Moment hierarchy for the spin-5/2 Heisenberg model on a modulated simple cubic lattice, J = (0.5, 1, −0.6, 0.5)

Spins 5/2 sit on an infinite simple cubic lattice with a periodic pattern of couplings. Its 3D cell has four sites (A1 to A4), and A2(−1,0,0) is A2 shifted by (−1,0,0) cells. Each cell's twelve bonds form four classes of equivalent bonds:
class 1, J₁ = 0.5: A1–A4, A2–A3 (making dimers)
class 2, J₂ = 1: A1–A2, A1–A2(−1,0,0), A3–A4, A3–A4(1,0,0) (making chains)
class 3, J₃ = −0.6: A1–A3(0,0,−1), A1–A3(−1,0,−1), A2–A4(0,1,0), A2–A4(1,1,0) (making chains)
class 4, J₄ = 0.5: A1–A4(0,1,−1), A2–A3(0,1,−1) (making dimers)
At these couplings classes 1 and 4 are also equivalent to each other, but only symmetries that keep each class are used.
H = Σ J Sᵢ·Sⱼ counts each bond once, with ħ = 1. Bound the ground-state energy per site, e.

Bounds and proved ranges are rounded outwards (lower ends down, upper ends up), and a tiny safety margin can shift even round values. Gaps and percentages come from the printed numbers.

Let c₁, c₂, c₃, c₄ be the means of ⟨S·S⟩ over each class. Then e = 0.25 c₁ + c₂ − 0.6 c₃ + 0.25 c₄. Adding angular momenta shows −c₃ ≥ −25/4 on a bond, c₁ + 2c₂ ≥ −85/4 on a three-arm star (A1, A2, A4, A2(−1,0,0)) and 2c₂ + c₄ ≥ −85/4 on a three-arm star (A1, A2, A2(−1,0,0), A4(0,1,−1)). Multiplying by 0.6, 0.25 and 0.25 and summing gives e ≥ −14.3750.

Any state bounds e from above. These repeat a unit along the given cell vectors, perhaps with commuting or disjoint gates on top, so that interval arithmetic can evaluate them on the infinite lattice.
optimized unit | repeated by | e ≤
four unentangled spins | (1,0,0) (0,1,0) (0,0,1) | −13.125 + 10⁻⁶
four spins with 12 commuting gates exp(−iθSᶻSᶻ), one a bond, in local axes | (1,0,0) (0,1,0) (0,0,1) | −13.5079
two 6-site clusters | (2,0,−1) (1,0,1) (0,1,0) | −13.3926
two 6-site clusters joined by four 2-site gates | (2,0,−1) (1,0,1) (0,1,0) | −13.4616

The matrix ⟨P†Q⟩ over any list of operators is positive semidefinite in every state. A ground state averaged over symmetries keeps its energy, so entries can be equated under translations and 8 point operations, and many vanish or coincide by spin symmetries and time reversal. Optimizing over the remaining entries, or moments, is a semidefinite program, whose dual certificate is verified in interval arithmetic. The list is centred on A1, with 1 included, and reach is the sum of an operator's sites' distances from the centre, in bonds. For example, with A1, A4, A2 as sites 0 to 2, the matrix's real part, summed over components, includes
P \ Q | S₀ | S₁ | S₂ | iS₀×S₁ | iS₀×S₂
S₀ | 35/4 | c₁ | c₂ | −c₁ | −c₂
S₁ | c₁ | 35/4 | ⟨S₁·S₂⟩ | c₁ | 0
S₂ | c₂ | ⟨S₁·S₂⟩ | 35/4 | 0 | c₂
iS₀×S₁ | −c₁ | c₁ | 0 | 1225/16 − c₁ − ⟨(S₀·S₁)²⟩ | (35/4)⟨S₁·S₂⟩ − Re⟨(S₀·S₁)(S₀·S₂)⟩
iS₀×S₂ | −c₂ | 0 | c₂ | (35/4)⟨S₁·S₂⟩ − Re⟨(S₀·S₁)(S₀·S₂)⟩ | 1225/16 − c₂ − ⟨(S₀·S₂)²⟩

rung | operators added (how many) | moments | e ≥ | relative gap to −13.5079 | uncertified c₁, c₂, c₃, c₄ | seconds
1 | Sᵢ to reach 1 (7) | 11 | −18.3751 | 36% | −8.75, −8.75, 8.75, −8.75 | <0.1
2 | Sᵢ to reach 2 (25) | 51 | −18.3751 | 36% | −8.75, −8.75, 8.75, −8.75 | <0.1
3 | Sᵢ·Sⱼ on bonds to reach 3 (36) | 202 | −18.3751 | 36% | −8.75, −8.75, 8.75, −8.75 | <0.1
4 | Sᵢ×Sⱼ on bonds to reach 1 (6) | 202 | −13.9124 | 3.0% | −6.59, −6.93, 6.15, −6.59 | <0.1
5 | rank-2 SᵢSⱼ on bonds to reach 1 (6) | 202 | −13.9124 | 3.0% | −6.59, −6.93, 6.15, −6.59 | <0.1
6 | products of spins two steps apart to reach 2 (99) | 995 | −13.7150 | 1.5% | −6.46, −6.85, 6.06, −6.46 | 0.6
7 | three-spin products to reach 2 (60) | 1144 | −13.7010 | 1.4% | −6.46, −6.83, 6.06, −6.46 | 1
8 | Sᵢ to reach 4 (129); Sᵢ×Sⱼ on bonds to reach 3 (36); rank-2 SᵢSⱼ on bonds to reach 3 (36) | 3956 | −13.6172 | 0.81% | −6.41, −6.78, 6.06, −6.41 | 16
Rank 2 is the symmetric traceless part of the tensor product, and pairs two steps apart get all three products. Three-spin products live on connected triples, as Sᵢ(Sⱼ·Sₖ) and Sᵢ·(Sⱼ×Sₖ). The levels of a bond require −c₃ ≥ −6.25, but rungs 1, 2 and 3 have −8.75, −8.75 and −8.75. Rung 4 has −6.15.

Starting from rung 7's −13.7010, each group of operators is either dropped or extended by one shell, and the extensions' gains were used to choose rung 8:
operators | e ≥ if dropped | next reach (how many) | moments | e ≥ if extended
Sᵢ | −13.7883 | 3 (63) | 1905 | −13.6548
Sᵢ·Sⱼ on bonds | −13.7117 | 5 (114) | 2201 | −13.7002
Sᵢ×Sⱼ on bonds | −13.7337 | 3 (36) | 1858 | −13.6866
rank-2 SᵢSⱼ on bonds | −13.7010 | 3 (36) | 1858 | −13.7009
products of spins two steps apart | −13.8264 | not run | – | –
three-spin products | −13.7150 | not run | – | –
Dropping products of spins two steps apart costs most, 0.1254 or 65% of that rung's gap. Of the extensions that were run, that of Sᵢ gains most, 0.0462 or 24% of that rung's gap. Adding Sᵢ×Sⱼ on bonds gained 4.4627 at first, but only 0.0327 of that is lost by dropping them now.

Rung 8 raises the −14.3750 worked out above to −13.6172, with a separate certificate that isn't printed. So −13.6172 ≤ e ≤ −13.5079, which is 0.3829 to 0.4922 below the unentangled state's −13.125. Quantum Monte Carlo on 1152 sites at temperature 1/20 gives an uncertified −13.5700 ± 0.0038, 43% of the way from the lower bound to the upper. Minimizing and maximizing a mean under rung 7 and e ≤ −13.5079 bounds it too.
symmetry-averaged mean | rung 8, uncertified | best trial state | proved range
c₁ | −6.408 | −6.364 | −7.098 to −5.545
c₂ | −6.778 | −6.687 | −7.079 to −6.425
c₃ | 6.059 | 6.065 | not run
c₄ | −6.408 | −6.364 | −7.098 to −5.545
S·S on A1–A3 (2 steps) | 6.109 | not run | ≥ 5.438
S·S on A1–A1(1,0,0) (2 steps) | 6.117 | not run | ≥ 5.579
S·S on A1–A1(0,1,0) (3 steps) | 6.041 | not run | ≥ 5.195
S·S on A1–A1(0,0,1) (3 steps) | 6.041 | not run | not run
S·S on A1–A2(0,1,0) (4 steps) | −6.047 | not run | not run

At other values of J₄, rung 7 and a state with commuting gates, its repeating unit and angles chosen afresh for each row, give these bounds, beside the rung's uncertified means:
J₄ | e ≥ | e ≤ | relative gap | c₁ | c₂ | c₃ | c₄ | S·S on A1–A3
−0.1 | −11.8469 | −11.6564 | 1.6% | −6.44 | −6.93 | 5.99 | −5.75 | 6.10
0.1 | −12.4414 | −12.2597 | 1.5% | −6.46 | −6.90 | 6.04 | −6.10 | 6.13
0.3 | −13.0624 | −12.8774 | 1.4% | −6.47 | −6.87 | 6.06 | −6.31 | 6.15
0.7 | −14.3537 | −14.1498 | 1.4% | −6.45 | −6.80 | 6.06 | −6.59 | 6.15
0.9 | −15.0183 | −14.8018 | 1.5% | −6.43 | −6.76 | 6.05 | −6.70 | 6.14
1.3 | −16.3775 | −16.1316 | 1.5% | −6.38 | −6.69 | 6.03 | −6.88 | 6.12